Sum-rule bounds on the π polarizability of thiazole

Thiazole, C₃H₃NS, is the planar ring S–CH–N–CH–CH, numbered 1 to 5 in that order. The ring atoms lie on a circle in the yz plane, with z pointing from its centre to S1 and numbers increasing from +z towards +y, and outside bonds are radial. It has S1–C2 = 1.73, C2–N3 = 1.31, N3–C4 = 1.35, C4–C5 = 1.39, C5–S1 = 1.71 and C–H = 1.09 Å. Ĥ is the Coulomb Hamiltonian of 6 π electrons (38 more are frozen) in 5 orbitals: π₁² π₂² π₃² of Hartree–Fock (RHF) in cc-pVDZ, and the 2 virtual π combinations closest to the STO-3G space. Its rounded integrals define a finite-basis problem, not the continuum one. Energies are in Eh, with totals counted from E(RHF) = −567.303 Eh. The Fock levels are π₁ −0.560 (26% on N3), π₂ −0.385 (50% on S1), π₃ −0.340 (31% each on C4 and C5), π₄ 0.197 (36% on C2) and π₅ 0.332 (40% on C4). Percentages are uncertified weights of orbitals on atoms and, below, of vectors in excitations i → a of the RHF determinant (only the largest are listed).

ψ is the lowest of 50 ¹A′ states (in Cs). An excited state n, at ω above it, has strength s = |⟨n|Z|ψ⟩|², where Z sums the electrons' coordinates. Bound α_zz = 2Σs/ω, and likewise α_yy, in atomic units, from the sums m_k = Σsωᵏ, which are expectation values in ψ, and a sharp floor under ω. Bounds are rounded outwards. Widths are taken from the printed bounds; other table entries, intermediate steps and diagnostics use unrounded values.

Z takes ψ into 49 excited ¹A′ states, as 46% π₂ → π₄, 28% π₃ → π₅ and 13% π₃ → π₄. The lowest (32% π₂ → π₄) has ω ≥ Δ = 0.297. Both ψ and Δ come from an untimed diagonalization, and are then verified. The sums are m₀ = 3.78206, m₁ = 1.66199, m₂ = 0.772243 and m₃ = 0.382765. Putting every ω at Δ gives Unsöld's α_zz ≤ 2m₀/Δ = 7.5641/0.297 ≈ 25.5. The mean is a₁ = m₁/m₀ = 0.43944, so by convexity α_zz ≥ 7.5641/0.43944 ≈ 17.2. With the variance b₁² = m₂/m₀ − a₁² ≈ 0.01108, the worst case is a 2×2 matrix with elements a₁, b₁ and a* that has one level at Δ. That needs a* = 0.297 + 0.01108/(0.43944 − 0.297) ≈ 0.3748, so α_zz ≤ 7.5641/(0.43944 − 0.01108/0.3748) ≈ 18.5. From m₃ the true element is a₂ ≈ 0.5967, and 7.5641/(0.43944 − 0.01108/0.5967) ≈ 17.97 is a lower bound again. In general the sums through m_2k fix k Lanczos steps, and α_zz = 2m₀/(a₁ − b₁²/(a₂ − b₂²/…)). As the derivatives of 1/ω alternate in sign, this is too low when cut off after a_k (Gauss), and too high when closed by the a* that puts a pole at Δ (Radau):
k | a_k | b_k | a* | α_zz ≥ | ≤ | width/middle
1 | 0.4394 | 0.1053 | 0.3748 | 17.2 | 18.5 | 7.3%
2 | 0.5967 | 0.2477 | 0.5736 | 17.97 | 18.15 | 1.0%
3 | 0.8967 | 0.3417 | 0.6583 | 18.075 | 18.106 | 0.17%
4 | 1.123 | 0.4679 | 0.7681 | 18.0914 | 18.0979 | 0.036%
5 | 1.153 | 0.5941 | 1.214 | 18.0952 | 18.0970 | 0.0099%

The 5 steps take 0.6 ms. At k = 2, Gauss puts the rounded strengths 3.023 at 0.387 and 0.759 at 0.649, and Radau 0.879 at 0.297, 2.769 at 0.465 and 0.133 at 0.848. The uncertified spectrum's main lines are 0.490 at 0.297 (32% π₂ → π₄), 1.68 at 0.389 (20% π₃ → π₅) and 1.20 at 0.520 (45% π₁ → π₄). Radau's pole at Δ gives 33% of its bound, and the real level 18% of α_zz. The upper side has 29% of the unrounded slack. The oscillator strengths sum to 2m₁ = 3.32, against 6 active electrons.

Y takes ψ into 49 excited ¹A′ states, as 56% π₃ → π₄, 21% π₂ → π₅ and 12% π₂ → π₄. The lowest (32% π₂ → π₄) has ω ≥ Δ = 0.297. Here m₀ = 3.059, so α_yy ≤ 6.119/0.297 ≈ 20.7, and then:
k | a_k | b_k | a* | α_yy ≥ | ≤ | width/middle
1 | 0.4349 | 0.08162 | 0.3453 | 14.06 | 14.73 | 4.7%
2 | 0.7496 | 0.3243 | 0.5572 | 14.36 | 14.47 | 0.76%
3 | 0.8298 | 0.3286 | 0.6931 | 14.422 | 14.441 | 0.13%

By each table's last row, the difference α_zz − α_yy lies in [3.6542, 3.6750], and its sign is settled at k = 1. At a frequency ν < 0.297, 2/ω becomes 1/(ω − ν) + 1/(ω + ν). At k = 5, the ν² coefficient of α_zz lies in [118.08, 118.42], and α_zz(ν) in:
ν | k = 1 | k = 2 | k = 5
0.089 | [17.9, 19.7] | [18.89, 19.19] | [19.0901, 19.0958]
0.18 | [20.6, 25.0] | [22.4, 23.7] | [23.205, 23.271]
0.27 | [27.6, 64.9] | [33.3, 52.5] | [39.9, 44.7]